Casimir bounds for a Heisenberg magnet in a field on an infinite chain of linked squares

Site i has spin sᵢ and spin vector Sᵢ (ħ = 1). H is the sum of h over all shifts of the site numbers by multiples of 4. Enclose the ground-state energy per cell, e₀, for
  (a) h = 2S₁·S₂ + 2S₁·S₃ + 2S₂·S₄ + 2S₃·S₄ + S₄·S₅ − 3(S₁ᶻ + S₂ᶻ + S₃ᶻ + S₄ᶻ), with all spins 1/2
  (b) h = 4S₁·S₂ + 4S₁·S₃ + S₂·S₄ + 2S₃·S₄ + 2S₄·S₅ − 11(S₁ᶻ + S₂ᶻ + S₃ᶻ + S₄ᶻ), with all spins 1

Bounds are rounded outwards (lower ones down, upper ones up). Percentages come from the rounded numbers as printed.

(a) Giving each term its own lowest eigenvalue, e₀ ≥ −51/4. Larger blocks can do better, and the addition of angular momenta solves some of them. Translates of a term count as the same term.

If the spins of two groups of sites add up to p ≥ q, the scalar product of their spin vectors is at least −q(p + 1). Two groups of sites whose spins add up to p and q have, at total spin S, a scalar product of at least [S(S+1) − p(p+1) − q(q+1)]/2. When a block's field μ equals one of its allowed values of S, S(S+1)/2 − μS is least there. Allowing single bonds to take shares of the field, write h as the sum of the left sides in
  S₅·S₄ ≥ −(1/2)·(3/2) = −3/4
  S₁·S₂ ≥ −3/4
  S₁·S₂ − (S₁ + S₂)ᶻ ≥ (2 − 2·(3/4))/2 − 1 = −3/4
  2[S₁·S₃ − (S₁ + S₃)ᶻ] ≥ 2[(2 − 2·(3/4))/2 − 1] = −3/2
  2[S₂·S₄ − (S₂ + S₄)ᶻ] ≥ −3/2
  S₃·S₄ ≥ −3/4
  S₃·S₄ − (S₃ + S₄)ᶻ ≥ −3/4
The shared terms add up: 1 + 1 = 2 for S₁·S₂, S₃·S₄; −1 − 2 = −3 for S₁ᶻ, S₂ᶻ; −2 − 1 = −3 for S₃ᶻ, S₄ᶻ. So e₀ ≥ −27/4 = −6.75.

Allowing stars (a site with some of its neighbours), write h as the sum of the left sides in
  (3/2)[S₁·S₂ − (S₁ + S₂)ᶻ] ≥ (3/2)[(2 − 2·(3/4))/2 − 1] = −9/8
  (3/2)[S₁·S₃ − (S₁ + S₃)ᶻ] ≥ −9/8
  (3/2)[S₂·S₄ − (S₂ + S₄)ᶻ] ≥ −9/8
  (3/2)[S₃·S₄ − (S₃ + S₄)ᶻ] ≥ −9/8
  (1/2)S₅·(S₄ + S₆ + S₇) ≥ −(1/2)·(1/2)·(5/2) = −5/8
  (1/2)S₄·(S₂ + S₃ + S₅) ≥ −5/8
Here 3/2 + 1/2 = 2 for S₁·S₂, S₁·S₃, S₂·S₄, S₃·S₄; −3/2 − 3/2 = −3 for S₁ᶻ, S₂ᶻ, S₃ᶻ, S₄ᶻ; 1/2 + 1/2 = 1 for S₄·S₅. So e₀ ≥ −23/4 = −5.75.

Allowing bipartite blocks (two groups with every bond between them), write h as the sum of the left sides in
  (9/11)[S₅·S₄ − (S₄ + S₅)ᶻ] ≥ (9/11)[(2 − 2·(3/4))/2 − 1] = −27/44
  (6/11)[S₁·(S₂ + S₃) − (3/2)(S₁ + S₂ + S₃)ᶻ] ≥ (6/11)[(15/4 − 3/4 − 2)/2 − 9/4] = −21/22
  (1/11)S₅·(S₄ + S₆ + S₇) ≥ −(1/11)·(1/2)·(5/2) = −5/44
  (6/11)[S₄·(S₂ + S₃) − (3/2)(S₂ + S₃ + S₄)ᶻ] ≥ −21/22
  (1/11)S₄·(S₂ + S₃ + S₅) ≥ −5/44
  (15/11)[(S₁ + S₄)·(S₂ + S₃) − (S₁ + S₂ + S₃ + S₄)ᶻ] ≥ (15/11)[(2 − 2·2)/2 − 1] = −30/11
Here 9/11 + 1/11 + 1/11 = 1 for S₄·S₅; −9/11 − (6/11)·(3/2) − 15/11 = −3 for S₁ᶻ, S₄ᶻ; 6/11 + 1/11 + 15/11 = 2 for S₁·S₂, S₁·S₃, S₂·S₄, S₃·S₄; −(6/11)·(3/2) − (6/11)·(3/2) − 15/11 = −3 for S₂ᶻ, S₃ᶻ. So e₀ ≥ −241/44 ≥ −5.4773.

For an upper bound, take the state, repeated every four sites, with
  S₂ + S₃ (spin 1) and S₁ + S₄ (spin 1) coupled to spin 1 up, with scalar product −1 and ⟨S₁ᶻ⟩ = ⟨S₂ᶻ⟩ = ⟨S₃ᶻ⟩ = ⟨S₄ᶻ⟩ = 1/4
In a group of sites at its largest spin p, Sᵢ acts as sᵢ/p times the group's spin, and an inner bond gives sᵢsⱼ. The moments follow from a rule: if spins p and q are coupled to total spin S with Sᶻ = S, the first has the mean z component [S(S+1) + p(p+1) − q(q+1)]/(2S + 2). A bond between separate factors of the state gives ⟨Sᵢᶻ⟩⟨Sⱼᶻ⟩. This gives ⟨h⟩ = 2·(−1/4) + 2·(−1/4) + 2·(−1/4) + 2·(−1/4) + (1/4)·(1/4) − 3 = −79/16 = −4.9375.

Hence −5.4773 ≤ e₀ ≤ −4.9375, a gap of 11% of the trial energy's depth below the spectrum's mean (at 0). A ring of 12 sites gives −4.983 (uncertified).

(b) Term by term, e₀ ≥ −70.

Allowing single bonds to take shares of the field, write h as the sum of the left sides in
  (3/2)(−S₂·S₄) ≥ −3/2
  −S₂ᶻ ≥ −1
  3(−S₃ᶻ) ≥ −3
  2[S₅·S₄ − (S₄ + S₅)ᶻ] ≥ 2[(2 − 2·2)/2 − 1] = −4
  3[S₁·S₂ − (S₁ + S₂)ᶻ] ≥ 3[(2 − 2·2)/2 − 1] = −6
  S₁·S₂ − 2(S₁ + S₂)ᶻ ≥ (6 − 2·2)/2 − 4 = −3
  4[S₁·S₃ − (S₁ + S₃)ᶻ] ≥ 4[(2 − 2·2)/2 − 1] = −8
  (5/2)[S₂·S₄ − 2(S₂ + S₄)ᶻ] ≥ (5/2)[(6 − 2·2)/2 − 4] = −15/2
  2[S₃·S₄ − 2(S₃ + S₄)ᶻ] ≥ 2[(6 − 2·2)/2 − 4] = −6
Here −3/2 + 5/2 = 1 for S₂·S₄; −1 − 3 − 1·2 − (5/2)·2 = −11 for S₂ᶻ; −3 − 4 − 2·2 = −11 for S₃ᶻ; −2 − 3 − 1·2 − 4 = −11 for S₁ᶻ; −2 − (5/2)·2 − 2·2 = −11 for S₄ᶻ; 3 + 1 = 4 for S₁·S₂. So e₀ ≥ −40.

Allowing stars, write h as the sum of the left sides in
  S₁·S₃ − (S₁ + S₃)ᶻ ≥ (2 − 2·2)/2 − 1 = −2
  S₂·S₄ − 2(S₂ + S₄)ᶻ ≥ −3
  2[S₃·S₄ − 2(S₃ + S₄)ᶻ] ≥ −6
  (1/2)[S₅·(S₄ + S₆) − 2(S₄ + S₅ + S₆)ᶻ] ≥ (1/2)[(6 − 2 − 6)/2 − 4] = −5/2
  S₅·(S₄ + S₆) − 3(S₄ + S₅ + S₆)ᶻ ≥ (12 − 2 − 6)/2 − 9 = −7
  (1/2)[S₅·(S₄ + S₇) − 2(S₄ + S₅ + S₇)ᶻ] ≥ −5/2
  (5/2)[S₁·(S₂ + S₃) − 2(S₁ + S₂ + S₃)ᶻ] ≥ (5/2)[(6 − 2 − 6)/2 − 4] = −25/2
Here 1 + 1/2 + 5/2 = 4 for S₁·S₃; −1 − (1/2)·2 − 1·3 − (1/2)·2 − (5/2)·2 = −11 for S₁ᶻ; −1 − 2·2 − (1/2)·2 − (5/2)·2 = −11 for S₃ᶻ; −1·2 − (1/2)·2 − 1·3 − (5/2)·2 = −11 for S₂ᶻ; −1·2 − 2·2 − (1/2)·2 − 1·3 − (1/2)·2 = −11 for S₄ᶻ; 1/2 + 1 + 1/2 = 2 for S₄·S₅; 1/2 + 1 + 5/2 = 4 for S₁·S₂. So e₀ ≥ −71/2 = −35.5. Allowing bipartite blocks gains nothing.

For an upper bound, take the state, repeated every four sites, with
  S₂ + S₃ (spin 2) and S₁ coupled to spin 2 up, with scalar product −1 and ⟨S₁ᶻ⟩ = 1/3, ⟨S₂ᶻ⟩ = ⟨S₃ᶻ⟩ = 5/6
  S₄ᶻ = 1
This gives ⟨h⟩ = 4·(−1/2) + 4·(−1/2) + 5/6 + 2·(5/6) + 2·(1/3) − 11·3 = −203/6 ≤ −33.8333.

Hence −35.5 ≤ e₀ ≤ −33.8333, a gap of 4.9% of the trial energy's depth below the spectrum's mean (at 0). A ring of 8 sites gives −34.331.